The one-dimensional soft-Coulomb model of H₄

Four electrons on a continuous line repel by w(r) = 1/√(r² + 2.25), in atomic units. Fixed nuclei of charges 1, 1, 1 and 1 at x = −3.75, −1.25, 1.25 and 3.75 attract each with v(x) = −1/√((x + 3.75)² + 2.25) − 1/√((x + 1.25)² + 2.25) − 1/√((x − 1.25)² + 2.25) − 1/√((x − 3.75)² + 2.25). E is the lowest singlet. Nuclear repulsion is not included.

Bounds, including those on v and orbital energies, are rounded outwards (lower ones down, upper ones up). Gaps come from the printed numbers.

Cutting the line at ±15 with Neumann conditions can only lower E, and v ≥ −0.275 outside. With one, two, three or four electrons out there, their repulsion dropped and the rest bounded as below, the energy is at least −3.195 − 0.275 = −3.470, −2.519 − 2 × 0.275 = −3.069, −1.455 − 3 × 0.275 = −2.280 or −4 × 0.275 = −1.100. So a lower bound for |x| < 15 holds on the whole line, up to −3.470.

At the nuclei, v(1.25) = −1/√27.25 − 1/√8.5 − 2/3 − 1/√8.5 = −1.544 and v(3.75) = −1/√58.5 − 1/√27.25 − 1/√8.5 − 2/3 = −1.332. Inside the cuts, orbitals 1 to 6 have energies of at least −1.455, −1.271, −1.070, −0.865, −0.662, −0.521. Dropping w gives E ≥ −2 × 1.455 − 2 × 1.271 = −5.452.

A preliminary trial state gives E ≤ −3.55. Bazley's inequality w ≥ P[P(w + c)⁻¹P]⁻¹P − c holds for any projection P and shift c > 0. If P keeps the orbital products with energy under the cutoff −3.55 + 6c, all others stay at or above −3.55, and a finite matrix gives the bound. Projected singly, the pairs in the orbitals (1,1,2,2), even or odd under exchange, would trade means for harmonic means:
pair | number | ⟨w⟩ | 1/⟨1/(w + 0.05)⟩ − 0.05
(1,1) even | 1 | 0.454 | 0.401
(1,2) odd | 3 | 0.372 − 0.090 ≈ 0.282 | 0.254
(1,2) even | 1 | 0.372 + 0.090 ≈ 0.462 | 0.412
(2,2) even | 1 | 0.364 | 0.283
First order is about −5.452 + 0.454 + 3 × 0.282 + 0.462 + 0.364 ≈ −3.326. The cutoff −3.25 keeps 363 singlets and gives −3.561. The best trial state's main configurations in the first eight orbitals have these uncertified weights.
orbitals | energy | in that matrix's lowest state | in the best trial state
(1,1,2,2) | −2 × 1.455 − 2 × 1.271 = −5.452 | 0.5483 | 0.5460
(1,1,2,4) | −2 × 1.455 − 1.271 − 0.865 = −5.046 | 0.1877 | 0.1882
(1,2,2,3) | −1.455 − 2 × 1.271 − 1.070 = −5.067 | 0.1625 | 0.1623
(1,1,3,3) | −2 × 1.455 − 2 × 1.070 = −5.050 | 0.0320 | 0.0323
(1,2,3,4) | −1.455 − 1.271 − 1.070 − 0.865 = −4.661 | 0.0142 | 0.0143
(1,1,2,6) | −2 × 1.455 − 1.271 − 0.521 = −4.702 | 0.0133 | 0.0135
(1,2,2,5) | −1.455 − 2 × 1.271 − 0.662 = −4.659 | 0.0109 | 0.0110
all others | – | 0.0311 | 0.0324

Rayleigh–Ritz with walls at ±15 gives upper bounds, and gaps are relative to w's effect, 1.89.
c | cutoff | Neumann states | lower | upper | gap | time
0.05 | −3.25 | 363 | −3.5609 | −3.5588 | 0.11% | 0.17 s
0.2 | −2.35 | 1392 | −3.55965 | −3.55921 | 0.023% | 2.1 s
So −3.55965 ≤ E ≤ −3.55921. Removing electrons in turn (the least spin is lowest, by Lieb–Mattis) leaves H₄⁺ in [−3.19387, −3.19365], costing 0.36534 to 0.36600, then H₄²⁺ in [−2.51835, −2.51834], costing 0.67530 to 0.67553, then H₄³⁺ in [−1.45500, −1.45499], costing 1.06334 to 1.06336.

Moving the four nuclei gives:
spacings | nuclear repulsion | that plus E
1.5, 1.5, 1.5 | 3w(1.5) + 2w(3) + w(4.5) = 2.2213 | [−1.8997, −1.8984]
2, 2, 2 | 3w(2) + 2w(4) + w(6) = 1.8299 | [−1.9945, −1.9929]
2.5, 2.5, 2.5 | 3w(2.5) + 2w(5) + w(7.5) = 1.542866 | [−2.01679, −2.01634]
3, 3, 3 | 3w(3) + 2w(6) + w(9) = 1.3274 | [−2.0067, −2.0052]
4, 4, 4 | 3w(4) + 2w(8) + w(12) = 1.0307 | [−1.95643, −1.95574]
So along this path the total has a local minimum between (2, 2, 2) and (3, 3, 3).